Proving the ground-state spin of a wheel with 6 spokes as a hopping varies

The seven sites have one orbital each, and the 12 bonds are 1–2–…–7, 1–6, 1–7, 2–7, 3–7, 4–7 and 5–7. The Hamiltonian is H = −t Σ hᵢⱼ + U Σ nᵢ↑nᵢ↓, where hᵢⱼ = Σσ (c†ᵢσ cⱼσ + h.c.) hops along a bond. Here t = 1 and U = 4, so energies are in units of t.

Let H(λ) be this Hamiltonian with the hopping on 1–2 multiplied by λ. E(S) is the finite model's lowest energy with nine electrons and total spin S. Which spin is lowest at each point of 0.4 ≤ λ ≤ 1?

Lower bounds are rounded down, intervals where the spin is proved are rounded inwards, and those that contain a crossing outwards. Percentages come from the printed intervals.

Values on a grid prove nothing in between, but each E is a minimum of functions linear in λ, and so is concave. It therefore lies above the chord through any two lower bounds, between their points, and below the straight line ⟨H(λ)⟩ of any one trial state, whose slope is that state's hopping energy on the scaled bonds per unit λ. The lower bounds below come from verified Cholesky factorizations (the numbers of multiplets are 490 for S = 1/2 and 224 for S = 3/2; 0.3 s in all), and the lines from the lowest state at each point, rounded upwards.

λ | E(1/2) ≥ | line above E(1/2) | E(3/2) ≥ | line above E(3/2) | other spins ≥
0.4 | 1.9392 | 1.8297 + 0.2741λ | 2.1545 | 2.3354 − 0.452λ | 3.3479
0.7 | 1.9774 | 1.9998 − 0.0318λ | 1.9936 | 2.4293 − 0.6223λ | 3.3624
0.73 | 1.9759 | 2.0251 − 0.0673λ | 1.9746 | 2.4419 − 0.6398λ | 3.3626
1 | 1.9090 | 2.7677 − 0.8586λ | 1.7802 | 2.5815 − 0.8011λ | 3.3542

The lines above E(1/2) from λ = 0.4 and 0.7 meet at λ ≈ 0.556, at a height of 1.9821. The nearest rival chord, under E(3/2), is at 2.0708 there and clears both ends too, so S = 1/2 on that whole interval. Between λ = 0.7 and 0.73, the chord under E(3/2) minus the line 1.9998 − 0.0318λ above E(1/2) goes from 0.01606 to −0.001986, which gives S = 1/2 from 0.7 up to 0.726. The points were chosen one at a time, each near the middle of a long stretch that was still open. Using every interval's chords and the lines from its two ends, they decide this much:

point added | proved | share of the range left open
0.4 and 1 | S = 1/2 on (0.4, 0.639); S = 3/2 on (0.829, 1) | 32%
0.7 | S = 1/2 on (0.4, 0.723); S = 3/2 on (0.742, 1) | 3.2%
0.73 | S = 1/2 on (0.4, 0.72757); S = 3/2 on (0.72822, 1) | 0.11%

The doublet and the quartet cross somewhere in 0.72757 ≤ λ ≤ 0.72822. At λ = 0.73 their lines' slopes are −0.0673 and −0.6398, so raising λ favours the quartet.